Proving the ground-state spin of a star with 6 arms as a site energy varies

The seven sites have one orbital each, and the six bonds are 1–2, 1–3, 1–4, 1–5, 1–6 and 1–7. The Hamiltonian is H = −t Σ hᵢⱼ + U Σ nᵢ↑nᵢ↓, where hᵢⱼ = Σσ (c†ᵢσ cⱼσ + h.c.) hops along a bond. Here t = 1 and U = 6, so energies are in units of t.

Let H(λ) be this Hamiltonian with the energy of sites 3, 4 and 5 lowered by λ. E(S) is the finite model's lowest energy with four electrons and total spin S. Which spin is lowest at each point of 0 ≤ λ ≤ 1?

Lower bounds are rounded down, intervals where the spin is proved are rounded inwards, and those that contain a crossing outwards. Percentages come from the printed intervals.

Values on a grid prove nothing in between, but each E is a minimum of functions linear in λ, and so is concave. It therefore lies above the chord through any two lower bounds, between their points, and below the straight line ⟨H(λ)⟩ of any one trial state, whose slope is that state's occupation of the shifted sites, with a minus sign. The lower bounds below come from verified Cholesky factorizations (the numbers of multiplets are 196 for S = 0 and 210 for S = 1; 0.2 s in all), and the lines from the lowest state at each point, rounded upwards.

λ | E(0) ≥ | line above E(0) | E(1) ≥ | line above E(1) | other spins ≥
0 | −3.6179 | −3.6178 − 1.705λ | −3.5724 | −3.5723 − 1.8809λ | −2.4495
0.3 | −4.3235 | −3.6047 − 2.3957λ | −4.3155 | −3.5618 − 2.512λ | −3.2800
0.38 | −4.5161 | −3.5967 − 2.4191λ | −4.5173 | −3.5554 − 2.5307λ | −3.5032
0.5 | −4.8085 | −3.5814 − 2.454λ | −4.8226 | −3.5431 − 2.5587λ | −3.8392
1 | −6.0706 | −3.4787 − 2.5918λ | −6.1302 | −3.4608 − 2.6693λ | −5.2535

The lines above E(1) from λ = 0.5 and 1 meet at λ ≈ 0.74412, at a height of −5.4471. The nearest rival chord, under E(0), is at −5.4247 there and clears both ends too, so S = 1 on that whole interval. Between λ = 0.3 and 0.38, the chord under E(1) minus the line −3.6047 − 2.3957λ above E(0) goes from 0.00791 to −0.002234, which gives S = 0 from 0.3 up to 0.362. The points were chosen one at a time, each near the middle of a long stretch that was still open. Using every interval's chords and the lines from its two ends, they decide this much:

point added | proved | share of the range left open
0 and 1 | S = 0 on (0, 0.05); S = 1 on (0.73, 1) | 68%
0.5 | S = 0 on (0, 0.19); S = 1 on (0.43, 1) | 24%
0.3 | S = 0 on (0, 0.356); S = 1 on (0.394, 1) | 3.8%
0.38 | S = 0 on (0, 0.367); S = 1 on (0.373, 1) | 0.60%

The singlet and the triplet cross somewhere in 0.367 ≤ λ ≤ 0.373. At λ = 0.38 their lines' slopes are −2.4191 and −2.5307, so raising λ favours the triplet.